Choosing moments to bound the energy of a C₁₂H₁₂ non-Kekulé diradical with one pentagon in the extended Hubbard model

The molecule is C₁₂H₁₂, with the SMILES [CH2]C=CC(C=C[CH2])=C1C=CC=C1. Its 12 carbons, numbered in that order, have one π orbital each, and the 12 bonds are 1–2–…–7, 8–9–10–11–12, 4–8 and 8–12. The Hamiltonian is H = −t Σ hᵢⱼ + U Σ nᵢ↑nᵢ↓ + V Σ (nᵢ − 1)(nⱼ − 1), where hᵢⱼ = Σσ (c†ᵢσ cⱼσ + h.c.) hops along a bond. Here t = 1, U = 8 and V = 1.5 on the bonds, so energies are in units of t.

E₀ is the lowest energy of this finite lattice model with 12 π electrons. Which of 10 families of constraints raise a lower bound on it most cheaply?

Bounds are rounded outwards (lower ones down, upper ones up), and in the table of candidates, shares between 1.5% and 2% are rounded down. Unless stated otherwise, gaps and percentages come from the printed numbers.

The Hückel levels are −2.265, −1.765, −1.414, −1, −0.618, −0.407, 0, 0.743, 1.414, 1.522, 1.618 and 2.172, so 12 free electrons close a shell below a gap of 0.407, at a total of −14.94. With the interaction, the best determinant found, with Sᶻ = 1, gives E₀ ≤ −3.305, and a Lanczos vector of spin 1 over 853,776 determinants gives E₀ ≤ −4.449. Their difference, 1.144, serves as the correlation energy.

A ground state makes the matrix ⟨A†B⟩ positive semidefinite for A, B in any list of operators, and has ⟨A†(Σnᵢ − 12)⟩ = 0, so the least ⟨H⟩ under these conditions is a lower bound. The first list has 1, cᵢσ, nᵢ, nᵢ↑nᵢ↓, cᵢ↑cᵢ↓, the spins Sᵢ and their adjoints. Averaging over spin rotations and the four permutations of the atoms that preserve H leaves 219 unknown moments, and the bound is −14.430. No state has the optimal moments found. They make atom 2 empty, single and double with probabilities p₀ = 0.000, p₁ = 1.000 and p₂ = 0.000, for which Cauchy–Schwarz limits √(⟨h₁₂⟩² + ⟨h₂₃⟩²) to √(8p₁)(√p₀ + √p₂) = 0.00, yet they have √(1.578² + 1.160²) = 1.96.

At atom 4 the equations of motion are
  [c₄↑, H] = −c₃↑ − c₅↑ − c₈↑ + 8n₄↓c₄↑ + φc₄↑,
  [n₄↓c₄↑, H] = 8n₄↓c₄↑ + φn₄↓c₄↑ − (n₄↓c₃↑ − S⁻₄c₃↓ + c†₃↓c₄↑c₄↓) − (n₄↓c₅↑ − S⁻₄c₅↓ + c†₅↓c₄↑c₄↓) − (n₄↓c₈↑ − S⁻₄c₈↓ + c†₈↓c₄↑c₄↓),
where φ = 1.5(n₃ − 1) + 1.5(n₅ − 1) + 1.5(n₈ − 1) is the potential of the other atoms.
They suggest some of these 10 candidates, each taken together with adjoints, spin-rotated images and i ↔ j:
- Hubbard operators: nᵢ↓cᵢ↑ on the 12 atoms
- spin-flip hops: c†ᵢ↑cⱼ↓ on the 12 bonds
- triplet pairs: cᵢ↑cⱼ↑ on the 12 bonds
- spin-dressed electrons: Sᶻᵢcⱼ↑ + S⁻ᵢcⱼ↓ on the 12 bonds
- pair-dressed holes: c†ⱼ↓cᵢ↑cᵢ↓ on the 12 bonds
- spin twists: Sᵢ×Sⱼ on the 12 bonds
- distant charge dressings: nᵢcₖ↑ on the 14 pairs i, k two bonds apart
- distant pair dressings: c†ₖ↓cᵢ↑cᵢ↓ on the 14 pairs i, k two bonds apart
- three-site operators: the spin-½ parts of c†cc, one factor per atom, on the 14 connected triples
- stationarity conditions: ⟨[H, A†B]⟩ = 0, true of any eigenstate, for A and B of the form cᵢ↑ or nᵢ↓cᵢ↑

Each round tries every candidate left. The table gives the share of the remaining gap that it closes, and in brackets the moments that it adds. Of those that close at least 2% and a third of the round's largest share, the best per added moment is kept. A row ends when its family is kept, and too large means over 3500 moments. We stop after six rounds. Figures for sets whose bounds aren't printed use unrounded values.

candidate | round 1 | round 2 | round 3 | round 4 | round 5 | round 6
Hubbard operators | 75% (85)
spin-flip hops | 0.4% (118) | 0% (105) | 3% (91) | 6% (91) | 2% (124) | 4% (108)
triplet pairs | 0% (26) | 0% (26) | 0% (26) | 0% (26) | 0% (26) | 0% (18)
spin-dressed electrons | 0% (214) | 32% (287)
pair-dressed holes | 50% (201) | 3% (281) | 0.4% (435) | 9% (618) | 11% (618)
spin twists | 0% (26) | 0% (26) | 7% (26) | 14% (26)
distant charge dressings | 3% (255) | 35% (332) | 44% (539)
distant pair dressings | 1% (240) | 9% (331) | 13% (509) | 1% (678) | 1% (678) | 7% (776)
three-site operators | 0% (1229) | 8% (1524) | 13% (2054) | too large | too large | too large
stationarity conditions | 0% (105) | 0% (105) | 0% (105) | <0.1% (93) | 0% (93) | 1.7% (82)

round | added | moments | largest block | seconds for the kept set | E₀ ≥ | gap/correlation energy
1 | Hubbard operators | 304 | 14 | 0.2 | −6.963 | 220%
2 | spin-dressed electrons | 591 | 27 | 0.5 | −6.165 | 150%
3 | distant charge dressings | 1130 | 41 | 1.8 | −5.402 | 83%
4 | spin twists | 1156 | 41 | 1.9 | −5.265 | 71%
5 | pair-dressed holes | 1774 | 54 | 5.1 | −5.177 | 64%
6 | spin-flip hops | 1882 | 54 | 4.8 | −5.150 | 61%

The distant charge dressings work together with the Hubbard operators: they raise the bound by 0.268 in round 1, but by 0.870 in round 2. Once the Hubbard operators are in, the gain from pair-dressed holes falls from 4.958 to 0.086. Leaving one family out of the final set multiplies its gap by 4.7 (Hubbard operators), 1.94 (spin-dressed electrons), 2.2 (distant charge dressings), 1.12 (spin twists), 1.14 (pair-dressed holes) and 1.04 (spin-flip hops).

Here are some uncertified moments of the optima found, beside the symmetry-averaged trial state's. Spin correlations are left out where the energy needn't fix them yet.

moment | round 1 | round 2 | round 6 | trial state
⟨n₂⟩ | 1.000 | 0.999 | 1.000 | 1.000
⟨n₃⟩ | 1.000 | 0.999 | 1.000 | 1.000
⟨n₄⟩ | 0.998 | 0.997 | 0.999 | 0.999
⟨n₈⟩ | 1.003 | 1.005 | 1.002 | 0.995
⟨n₁↑n₁↓⟩ | 0.036 | 0.036 | 0.032 | 0.032
⟨n₂↑n₂↓⟩ | 0.071 | 0.069 | 0.059 | 0.052
⟨n₃↑n₃↓⟩ | 0.071 | 0.073 | 0.059 | 0.045
⟨n₄↑n₄↓⟩ | 0.102 | 0.104 | 0.082 | 0.065
⟨n₈↑n₈↓⟩ | 0.096 | 0.099 | 0.077 | 0.052
⟨h₁₂⟩ | 0.995 | 0.917 | 0.854 | 0.874
⟨h₂₃⟩ | 0.954 | 0.896 | 0.770 | 0.643
⟨h₃₄⟩ | 0.916 | 0.874 | 0.787 | 0.643
⟨h₄₈⟩ | 0.836 | 0.816 | 0.691 | 0.652
⟨h₈₉⟩ | 0.880 | 0.805 | 0.725 | 0.477
⟨S₁·S₂⟩ | – | −0.499 | −0.492 | −0.531
⟨S₂·S₃⟩ | – | −0.410 | −0.357 | −0.322
⟨S₃·S₄⟩ | – | −0.349 | −0.345 | −0.316
⟨S₄·S₈⟩ | – | −0.296 | −0.241 | −0.317

The mean occupations per one-electron orbital, each rounded on its own, are:

level | round 1 | round 2 | round 6 | trial state
−2.265 | 1.881 | 1.840 | 1.748 | 1.664
−1.765 | 1.802 | 1.762 | 1.679 | 1.598
−1.414 | 1.723 | 1.673 | 1.604 | 1.549
−1.000 | 1.589 | 1.560 | 1.504 | 1.392
−0.618 | 1.393 | 1.363 | 1.310 | 1.431
−0.407 | 1.259 | 1.223 | 1.214 | 1.034
0.000 | 0.999 | 0.980 | 0.994 | 1.000
0.743 | 0.508 | 0.491 | 0.541 | 0.622
1.414 | 0.277 | 0.324 | 0.395 | 0.451
1.522 | 0.229 | 0.287 | 0.368 | 0.468
1.618 | 0.226 | 0.314 | 0.371 | 0.441
2.172 | 0.114 | 0.184 | 0.272 | 0.350

With the multipliers checked in interval arithmetic, the families kept give −5.150 ≤ E₀ ≤ −4.449. For other values of V, here is the bracket with the first list and Hubbard operators, and the share of it that one more family closes. Families that would need 1800 moments or more in the original model are left out.

V | 0 | 1 | 2 | 4 | 8
E₀ ≤ | −3.748 | −4.189 | −4.742 | −6.534 | −35.424
E₀ ≥ | −5.131 | −6.239 | −7.844 | −14.193 | −44.913
spin-flip hops | 0% | 0% | 0% | 0% | 0%
triplet pairs | 0% | 0% | 0% | 0% | 0%
spin-dressed electrons | 56% | 39% | 25% | 7% | 2%
pair-dressed holes | 5% | 4% | 3% | 1% | 4%
spin twists | 0% | 0% | 0% | 0% | 0%
distant charge dressings | 1% | 25% | 43% | 58% | 34%
distant pair dressings | 1% | 7% | 11% | 14% | 12%
stationarity conditions | 0% | 0% | 0% | 0% | 0%